Bose–Bose mixture on the triangular lattice at filling 1/4 + 1/4

Each site of the infinite triangular lattice holds any number of bosons a and b, with n = n_a + n_b. A site has 6 neighbours.
H = −Σ_⟨ij⟩ K_ij + Σ u_i, with K_ij = a_i†a_j + b_i†b_j + h.c. and u = 8n_a(n_a − 1) + 8n_b(n_b − 1) + 8n_a n_b.
Bound e, the lowest energy per site at mean density ⟨n_a⟩ = 1/4 and ⟨n_b⟩ = 1/4.

Bounds and percentage ranges are rounded outwards (lower ends down, upper ends up). Gaps and other percentages come from the printed numbers.

Anderson's bound writes H as a sum of overlapping cluster Hamiltonians h, each at least its lowest level. A chemical potential handles the density: replacing u by v = u + 3n shifts e by 1.5. Each h conserves N = Σ n, so small N can be diagonalized (levels at or near the minimum are rounded down, to certified floors). For the tail of large N, h is bounded by a sum of one-site floors, since ±K_ij ≤ n_i + n_j, and minimizing over the composition gives u ≥ 6n² − 8n.
A bond has h = −K₁₂ + (1/6)(v₁ + v₂). On |a, b⟩, |ab, 0⟩ (symmetrized) it is [1, −2; −2, 7/3]. For N = 0…3 the lowest levels, with their (N_a, N_b), are 0, −0.5001 (1, 0), −0.442 (1, 1), 0.691 (2, 1). For whole n the floor is n² − (11/6)n ≥ 2n − 11/3 on each end, so h ≥ 2N − 22/3, which is at least 0.6666 from N = 4 on. So e ≥ −1.5 + 3 × (−0.5001) ≥ −3.001.

For the star of bonds around a site, let h be 0.54u + 1.61n at the centre, plus the mean of 0.46u + 1.58n − 3K over its 6 neighbours. For N = 0…7 the lowest levels, with their (N_a, N_b), are 0, −0.461 (1, 0), −0.736 (1, 1), −0.8288 (2, 1), −0.8291 (2, 2), −0.691 (3, 2), −0.458 (3, 3), −0.074 (4, 3), and none is below 0.422 from there to N = 13. For whole n the floor is 3.24n² − 5.71n ≥ n − 3.47 on the centre and 0.46n² − 0.85n ≥ n − 1.86 on each of 6 tips, so h ≥ N − 14.63, which is at least −0.63 from N = 14 on. The stars add up to H with u replaced by u + 3.19n, so e ≥ −1.595 − 0.8291 ≥ −2.425.

Trial states bound e from above. The best Gutzwiller product of one-site states that was found has probabilities P(0), P(1), … ≈ 0.540, 0.421, 0.038, 0.001, <0.001, … with |⟨a⟩| = 0.47 and |⟨b⟩| = 0.47. From its unrounded amplitudes, on-site energy 0.4321 and hopping −2.637 give e ≤ −2.204. Products of clusters of 2 sites, holding 1/6 of the bonds, give −2.211. Those of 3 sites, holding 1/3 of the bonds, give −2.220.

In the table, a cluster's bonds first have equal weights within a class, each with its share of its ends. Then each u, n_a, n_b and bond gets its own weight. The chemical potential is optimized for every entry. Sectors up to the listed N are certified one by one, on symmetric states, which hold the lowest level by Perron–Frobenius. Gaps from the reweighted bounds to −2.220 are relative to T = 2.64, the size of the hopping energy in the cluster product.
clusters | sites | N ≤ | states in the largest sector | e ≥ (equal) | e ≥ (reweighted) | gap | seconds
bonds | 2 | 18 | 50 | −3.001 | −3.001 | 30% | 0.5
pairs of adjacent bonds | 3 | 7 | 78 | −2.680 | −2.679 | 17% | 0.2
triangles | 3 | 7 | 28 | −2.667 | −2.667 | 17% | 0.08
two triangles on one bond | 4 | 8 | 349 | −2.649 | −2.646 | 16% | 0.8
stars | 7 | 14 | 11984 | −2.426 | −2.424 | 7.7% | 17

For the stars, leaving the weights of n or of u unoptimized gives −2.424 or −2.425. With all weights free, also making equivalent sites agree on every P(n) up to n = 4 adds nothing visible. At the reweighted optimum (−2.424) the 7-site cluster has N = 3 and 4 with weights 0.50 and 0.50, and P(n) ≈ 0.535, 0.430, 0.034, 0.001, <0.001, … on a site of degree 6, against 0.539, 0.422, 0.038, 0.001, <0.001, … in the cluster product. Thus −2.424 ≤ e ≤ −2.220, and the Gutzwiller bound is too high by 0.60% to 8.4% of T.

With the hopping scaled by s, using reweighted two triangles on one bond:
s | e ≥ | Gutzwiller e ≤
1/4 | −0.573 | −0.429
1/2 | −1.233 | −0.959
3/4 | −1.930 | −1.560
5/4 | −3.373 | −2.875
3/2 | −4.106 | −3.563
2 | −5.583 | −4.972
As e is concave in s, the true hopping energy at s = 1 is at least (−5.583 + 2.22)/1 = −3.363 and at most (−2.22 + 0.573)/0.75 = −2.196.